Band minimum with Raman-type spin–orbit coupling, in an oblique lattice with plane group p1

A spin-½ particle in the infinite plane has H = p² + 0.3 p₁σy + 0.05 σz + V, where p₁ and p₂ are the components of −i∇ along ∇x and across it (on the side of ∇y), and

V = −0.6 C₁ + 0.6 C₂ − 0.4 C₃
C₁ = sin x
C₂ = sin y
C₃ = sin(x − y)

The coordinates are the phases bᵢ·r of the cell's reciprocal basis, so ∇² = ∂x² + 0.5∂x∂y + 2∂y², with energies in units of ħ²b₁²/2m. Reciprocal vectors G = (h, j) have integer entries, and |G|² = h² + 0.5hj + 2j². Bound its least energy E₁ over all Bloch vectors. Γ is the point k = 0.

Bounds are rounded outwards (lower ones down, upper ones up), and squared distances are rounded up. Percentages come from the printed numbers.

Term by term V ≥ −(0.6×1 + 0.6×1 + 0.4×1) = −1.6, and subdividing the cell proves V ≥ v = −1.4. First bound E₀, the least energy of p² + V, whose eigenfunction is positive and so fully symmetric.

function | t = p² | mean square
f₁ = 1 | 0 | 1
f₂ = sin x | 1 | 1/2
f₃ = cos y | 2 | 1/2
f₄ = sin y | 2 | 1/2
f₅ = cos(x − y) | 2.5 | 1/2
f₆ = sin(x − y) | 2.5 | 1/2
f₇ = cos(x + y) | 3.5 | 1/2
f₈ = cos 2x | 4 | 1/2
f₉ = cos(2x − y) | 5 | 1/2

C₁f₁ = f₂
C₂f₁ = f₄
C₃f₁ = f₆
Vf₁ = −0.6 f₂ + 0.6 f₄ − 0.4 f₆
C₁f₂ = (1/2) f₁ − (1/2) f₈
C₂f₂ = (1/2) f₅ − (1/2) f₇
C₃f₂ = (1/2) f₃ − (1/2) f₉
Vf₂ = −0.3 f₁ − 0.2 f₃ + 0.3 f₅ − 0.3 f₇ + 0.3 f₈ + 0.2 f₉

Orthogonal to f₁ and f₂, p² + V ≥ t + v ≥ 1 − 1.4 = −0.4. So E = −0.401 is a lower bound if the Schur complement of p² + V − E on f₁ and f₂ is nonnegative. Each other function lowers that by at most the product of its couplings over t + v − E, which leaves [[a, b], [b, c]], with
a = 0.401 − 0.18/1.001 − 0.08/1.501 ≥ 0.1678
c = 0.7005 − 0.02/1.001 − 0.045/1.501 − 0.045/2.501 − 0.045/3.001 − 0.02/4.001 ≥ 0.6125
b = −0.3
As a > 0 and ac ≥ b², E₀ ≥ −0.401. From above, f₁ + u f₂ has energy (−0.6 u + 0.5 u²)/(1 + 0.5 u²), and u = 0.52 gives E₀ ≤ −0.155. More functions give −0.28021 ≤ E₀ ≤ −0.28020.

Without V the least energy is min [p² − √(0.09 p² + 0.0025)] = −0.05, so E₁ ≥ −1.4500. Multiplying the minimizing spinor plane wave by that eigenfunction gives E₁ ≤ E₀ − 0.05 ≤ −0.3302. Completing squares, H = (p₁ + 0.15σy)² + p₂² − 0.0225 + 0.05σz + V. A gauge field, even a matrix one, can't bring the kinetic energy below that of the spinor's modulus, so this diamagnetic inequality gives E₁ ≥ E₀ − 0.0225 − 0.05 ≥ −0.3528. Or give a share s of p² to the spin terms and the rest to V, and add the two parts' least energies. These rows include the best of s = 0.1, 0.2, …, 0.9:

s | spin part ≥ | lattice part ≥ | E₁ ≥
0.2 | −0.1181 | −0.3382 | −0.4563
0.4 | −0.0674 | −0.4223 | −0.4897

The zone is a polygon with corners (19/31, −14/31), (12/31, 14/31), (12/31, −17/31), (−12/31, 17/31), (−12/31, −14/31) and (−19/31, 14/31). Keep 138 spinor waves, and use H ≥ p² − 0.3 |p| − 1.45 on the rest, with |p| ≥ |G| − max |k|, in a Schur complement at energy 0.7, to get a lower matrix. Cut the domain into cells, and let μ be the lower matrix's least eigenvalue at k, which is at most the lowest band there. For any point c, μ − |k − c|² is concave in k, so its least value at the corners bounds the whole cell. With rounded entries, eight triangles give E₁ ≥ −0.4947:

corners | μ there | c | squared distance to c | least difference
(0, 0), (−12/31, −14/31), (−19/31, 14/31) | −0.3403, −0.0874, −0.0874 | (−0.39, 0) | 0.1521, 0.4073, 0.4073 | −0.4947
(0, 0), (−12/31, 17/31), (−19/31, 14/31) | −0.3403, −0.0874, −0.0874 | (−0.16, 0.16) | 0.0640, 0.3092, 0.3092 | −0.4043
(7/62, 3/62), (−12/31, 17/31), (0, 0) | −0.3335, −0.0874, −0.3403 | (−0.11, 0.17) | 0.0658, 0.3108, 0.0606 | −0.4009
(7/62, 3/62), (12/31, 14/31), (−12/31, 17/31) | −0.3335, −0.0874, −0.0874 | (0, 0.22) | 0.0620, 0.3020, 0.3020 | −0.3955
(19/31, −14/31), (−12/31, −14/31), (0, 0) | −0.0874, −0.0874, −0.3403 | (0.06, −0.22) | 0.3490, 0.3590, 0.0938 | −0.4464
(19/31, −14/31), (7/62, 3/62), (0, 0) | −0.0874, −0.3335, −0.3403 | (0.19, −0.14) | 0.3072, 0.0697, 0.0620 | −0.4032
(19/31, −14/31), (12/31, −17/31), (−12/31, −14/31) | −0.0874, −0.0874, −0.0874 | (0.11, −0.45) | 0.2526, 0.0826, 0.2476 | −0.3400
(19/31, −14/31), (12/31, 14/31), (7/62, 3/62) | −0.0874, −0.0874, −0.3335 | (0.5, 0) | 0.3952, 0.3952, 0.1452 | −0.4826

Ritz's value at Γ gives E₁ ≤ −0.340284. The slack is the distance to the best upper bound, as a share of E₀ − E₁ ≈ 0.0601. Now bisect the worst cell repeatedly, each half keeping its parent's bound if that is better. Here the corner values and distances aren't rounded.

method | E₁ ≥ | slack | time
diamagnetic | −0.3528 | 21% | –
sharing, s = 0.2 | −0.4563 | 193% | –
four triangles | −0.7325 | 653% | 81 ms
eight triangles | −0.4942 | 256% | 0.2 s
30 triangles | −0.3542 | 23% | 0.9 s
120 triangles | −0.340296 | 0.020% | 3.7 s

So −0.340296 ≤ E₁ ≤ −0.340284. The spin terms gain between 1.20 and 1.21 times what they do without V. At other couplings:

spin–orbit terms times | E₀ − E₁ | without V | a near-best k
0.5 | [0.0524, 0.0525] | 0.0500 | (0, 0)
1 | [0.0600, 0.0601] | 0.0500 | (0, 0)
1.5 | [0.0754, 0.0756] | 0.0630 | (0.16, 0)